Be³⁺ in a spherical cavity with a screening cloud: hypervirial bounds

In atomic units, H = −½∇² − 4/r + 24 − 128r² acts in the 3D continuum region r < 0.25, with ψ = 0 at r = 0.25. The terms after the first two are the potential of a uniform cloud of charge −4 that fills the ball. Use moments of the density to locate E, the lowest level with ℓ = 0, and its force on the wall at r = R = 0.25, meaning −∂E/∂R at fixed potential. Levels are counted within that sector.

Bounds, including intermediate ones, are rounded outwards (lower ones down, upper ones up). Gaps come from the printed numbers.

With r = 0.25x and e = 0.125E, u = r × (radial function) obeys −u″ + Qu = eu, where Q = −2/x + 3 − x². Let ∫u² dx = 1 and w = u′(1)². For g(0) = 0, the commutator with g∂ + ∂g gives ⟨Dg⟩ = g(1)w, where Dg = ½g‴ + 2(e − Q)g′ − Q′g. So
  g = x: w = 2e + 2⟨1/x⟩ − 6 + 4⟨x²⟩
  g = x²: w = 4e⟨x⟩ + 6 − 12⟨x⟩ + 6⟨x³⟩
  g = x³: w = 6e⟨x²⟩ + 3 + 10⟨x⟩ − 18⟨x²⟩ + 8⟨x⁴⟩
  g = x⁴: w = 8e⟨x³⟩ + 12⟨x⟩ + 14⟨x²⟩ − 24⟨x³⟩ + 10⟨x⁵⟩
  g = x⁵: w = 10e⟨x⁴⟩ + 30⟨x²⟩ + 18⟨x³⟩ − 30⟨x⁴⟩ + 12⟨x⁶⟩
  g = x⁶: w = 12e⟨x⁵⟩ + 60⟨x³⟩ + 22⟨x⁴⟩ − 36⟨x⁵⟩ + 14⟨x⁷⟩
If Dg > 0 inside and g(1) ≤ 0, the two sides have opposite signs, so no level has that e. Dg is linear in e, so checking two energies excludes all between. The windows below are placed knowing the levels, from local-energy bounds.

The terms 24 − 128r² are at least 16. Removing the wall at r = 0.25 lowers every level, to the Coulomb level n = 1, so E ≥ −4²/(2·1²) + 16 = 8.000. The search therefore starts at e = 1.

g = x − 2x² + x³ has g(1) = 0 and
  x·Dg = e(2x − 8x² + 6x³) + 2 − 15x + 34x² − 14x³ − 12x⁴ + 8x⁵.
At e = 1 that is 2 − 13x + 26x² − 8x³ − 12x⁴ + 8x⁵, which stays above 0.14 on 0 < x < 1, coming closest near x = 0.32.
At e = 2 that is 2 − 11x + 18x² − 2x³ − 12x⁴ + 8x⁵, which stays above 0.12 on 0 < x < 1, coming closest near x = 0.38.
This excludes 1 ≤ e ≤ 2.

g = x − 4x² + 4x³ − x⁴ has g(1) = 0 and
  x·Dg = e(2x − 16x² + 24x³ − 8x⁴) + 2 − 18x + 76x² − 82x³ + 32x⁵ − 10x⁶.
At e = 2 that is 2 − 14x + 44x² − 34x³ − 16x⁴ + 32x⁵ − 10x⁶, which stays above 0.66 on 0 < x < 1, coming closest near x = 0.22.
At e = 4 that is 2 − 10x + 12x² + 14x³ − 32x⁴ + 32x⁵ − 10x⁶, which stays above 0.23 on 0 < x < 1, coming closest near x = 0.34.
This excludes 2 ≤ e ≤ 4.

g = 2x − 4x² − 12x³ + 33x⁴ − 26x⁵ + 7x⁶ has g(1) = 0 and
  x·Dg = e(4x − 16x² − 72x³ + 264x⁴ − 260x⁵ + 84x⁶) + 4 − 72x + 324x² − 94x³ − 864x⁴ + 838x⁵ + 78x⁶ − 312x⁷ + 98x⁸.
At e = 4 that is 4 − 56x + 260x² − 382x³ + 192x⁴ − 202x⁵ + 414x⁶ − 312x⁷ + 98x⁸, which stays above 0.24 on 0 < x < 1, coming closest near x = 0.16.
At e = 6.5 that is 4 − 46x + 220x² − 562x³ + 852x⁴ − 852x⁵ + 624x⁶ − 312x⁷ + 98x⁸, which stays above 0.027 on 0 < x < 1, coming closest near x = 0.41.
This excludes 4 ≤ e ≤ 6.5.

g = −34x² + 177x³ − 319x⁴ + 242x⁵ − 66x⁶ has g(1) = 0 and
  x·Dg = e(−136x² + 1062x³ − 2552x⁴ + 2420x⁵ − 792x⁶) + 327x − 1650x² − 392x³ + 7848x⁴ − 7296x⁵ − 814x⁶ + 2904x⁷ − 924x⁸.
At e = 15 that is 327x − 3690x² + 15538x³ − 30432x⁴ + 29004x⁵ − 12694x⁶ + 2904x⁷ − 924x⁸, which stays above 1.3x on 0 < x < 1, coming closest near x = 0.27.
At e = 20 that is 327x − 4370x² + 20848x³ − 43192x⁴ + 41104x⁵ − 16654x⁶ + 2904x⁷ − 924x⁸, which stays above 1.8x on 0 < x < 1, coming closest near x = 0.74.
This excludes 15 ≤ e ≤ 20.

Local-energy bounds show that the lowest level is the only one between e = 6.5 and 15, with the next Δ ≈ 28.3 higher. For each degree of g, linear programs extend chains of excluded windows inwards from those two values until the steps become small, each aimed part of the way to the known level and checked exactly. On what is left, any g with g(1) = 1 puts w between the extremes of Dg.
degree | new windows | e ≥ | e ≤ | gap/Δ | w ≥ | w ≤ | seconds
4 | 0 | 6.5 | 15.0 | 0.30 | 13 | 35 | 0.07
6 | 8 | 7.2 | 9.5 | 0.081 | 14.7 | 20.2 | 0.2
8 | 17 | 7.32 | 8.10 | 0.028 | 14.9 | 16.8 | 0.4
10 | 11 | 7.39 | 7.83 | 0.016 | 15.1 | 16.2 | 0.4
12 | 11 | 7.44 | 7.72 | 0.0099 | 15.24 | 15.91 | 0.5
14 | 4 | 7.46 | 7.71 | 0.0088 | 15.29 | 15.89 | 0.4
16 | 4 | 7.47 | 7.70 | 0.0081 | 15.32 | 15.87 | 0.5
The best of these give 59.7 ≤ E ≤ 61.6, and the force w/(2R³) = w/0.03125 lies between 490 and 508.

The eigenfunction has e ≈ 7.49, ⟨1/x⟩ ≈ 2.683, ⟨x⟩ ≈ 0.4706 and ⟨x²⟩ ≈ 0.2554 (uncertified), so the first relation reads w ≈ 14.98 + 5.37 − 6.00 + 1.02 ≈ 15.4.